The Neumann gap of a polyomino of 24 squares

· A · · · · ·
· B C D E · ·
F G H I J K ·
L M N O P Q R
S T U V · · ·
· · W X · · ·

With ∂ψ/∂n = 0 on the boundary of these 24 unit squares, the continuum −∇² has λ₁ = 0. Bound λ₂. Where does the comparison with a graph lose?

Bounds are rounded outwards (lower ones down, upper ones up). Widths come from the printed bounds.

Let m be the mean of ψ on a square. Over adjacent pairs, Σ(m − m′)² ≤ ∫|∇ψ|², and the variance within the squares is at most ∫|∇ψ|²/π². Adding the variances between and within them gives 1/λ₂ ≤ 1/a + 1/π², where a is the gap of the squares' graph Laplacian.

Dropping BG, DI, EJ, FL, GM, IO, JP, KQ, ST, TU, UV and WX leaves a tree. Join every pair of squares by its path. By Cauchy–Schwarz, 24/a is at most the largest total length of the paths through one link.

link | smaller side | sizes | each side's summed distances to it | total length
HN | ABCDEFGHIJK | 11, 13 | 20, 26 | 11×13 + 13×20 + 11×26 = 689
NO | OPQRVX | 6, 18 | 9, 42 | 6×18 + 18×9 + 6×42 = 522
CH | ABCDE | 5, 19 | 6, 48 | 5×19 + 19×6 + 5×48 = 449
MN | LMST | 4, 20 | 4, 49 | 4×20 + 20×4 + 4×49 = 356
OP | PQR | 3, 21 | 3, 63 | 3×21 + 21×3 + 3×63 = 315
HI | IJK | 3, 21 | 3, 53 | 3×21 + 21×3 + 3×53 = 285
PQ | QR | 2, 22 | 1, 84 | 2×22 + 22×1 + 2×84 = 234
IJ | JK | 2, 22 | 1, 74 | 2×22 + 22×1 + 2×74 = 214
BC | AB | 2, 22 | 1, 70 | 2×22 + 22×1 + 2×70 = 206
CD | DE | 2, 22 | 1, 70 | 2×22 + 22×1 + 2×70 = 206
LM | LS | 2, 22 | 1, 70 | 2×22 + 22×1 + 2×70 = 206
OV | VX | 2, 22 | 1, 66 | 2×22 + 22×1 + 2×66 = 198
GH | FG | 2, 22 | 1, 56 | 2×22 + 22×1 + 2×56 = 178
NU | UW | 2, 22 | 1, 54 | 2×22 + 22×1 + 2×54 = 174
QR | R | 1, 23 | 0, 106 | 23 + 106 = 129
JK | K | 1, 23 | 0, 96 | 23 + 96 = 119
AB | A | 1, 23 | 0, 92 | 23 + 92 = 115
DE | E | 1, 23 | 0, 92 | 23 + 92 = 115
LS | S | 1, 23 | 0, 92 | 23 + 92 = 115
VX | X | 1, 23 | 0, 88 | 23 + 88 = 111
FG | F | 1, 23 | 0, 78 | 23 + 78 = 101
UW | W | 1, 23 | 0, 76 | 23 + 76 = 99
MT | T | 1, 23 | 0, 72 | 23 + 72 = 95

So a ≥ 24/689 and λ₂ ≥ 0.0347. The full Laplacian has the diagonal (1, 3, 3, 3, 2, 2, 4, 4, 4, 4, 2, 3, 4, 4, 4, 3, 3, 1, 2, 3, 4, 3, 2, 2). With 0.228 taken off it, the pivots are 0.772, 1.48, 2.09, 2.29, 1.34, 1.77, 2.25, 2.28, 2.33, 2.07, 1.29, 1.95, 1.85, 1.31, −0.130, 54.3, 3.10, 0.449, 1.09, 0.767, 1.49, 2.33, 1.04, 0.046. Only O's is negative, so a > 0.228 and λ₂ ≥ 0.222. From above, try a bilinear ψ with these corner values:

  ·  −7  −7   ·   ·   ·   ·   ·
  ·  −7  −5   1   8  10   ·   ·
−11  −8  −5   1   8  13  17   ·
−11 −10  −6   0   7  15  20  24
−12 −11  −7  −3   4  15  22  24
−12 −11  −8  −5  −4   ·   ·   ·
  ·   ·  −7  −6  −6   ·   ·   ·

Summed from A to X, ∫|∇ψ|² = (16 + 40 + 216 + 294 + 96 + 34 + 88 + 222 + 300 + 264 + 160 + 12 + 102 + 178 + 348 + 564 + 226 + 64 + 6 + 76 + 88 + 282 + 28 + 16)/6 = 620, ∫ψ² = (1528 + 1426 + 252 + 876 + 3468 + 3616 + 1936 + 336 + 726 + 4290 + 9586 + 4362 + 2652 + 664 + 318 + 4062 + 11776 + 18256 + 4764 + 3118 + 1234 + 276 + 1534 + 1000)/36 = 6838/3 and ∫ψ = −1/4. Without its mean, ψ gives λ₂ ≤ 0.273. On triangles of diameter h, Crouzeix–Raviart elements with Liu's correction, and conforming linear ones, give these lower and upper bounds:

h | edges | lower | upper | width/upper | time
1 | 157 | 0.238 | 0.271 | 12% | 8 ms
1/2 | 602 | 0.247 | 0.260 | 5.0% | 20 ms
1/4 | 2356 | 0.2512 | 0.2559 | 1.8% | 40 ms
1/8 | 9320 | 0.2526 | 0.2544 | 0.71% | 0.3 s (also bounding λ₃ to λ₆)

Test each step on an accurate normalized trial state, of energy 0.2535 (uncertified). Its Σ(m − m′)² is 0.2266, which is 89% of that energy. Its means carry 98.0% of the norm, and their Rayleigh quotient on the graph is 0.231, against a ≈ 0.229. The largest jumps in m are 0.18 at OP, 0.16 at PQ, 0.14 at IJ and 0.13 at HI.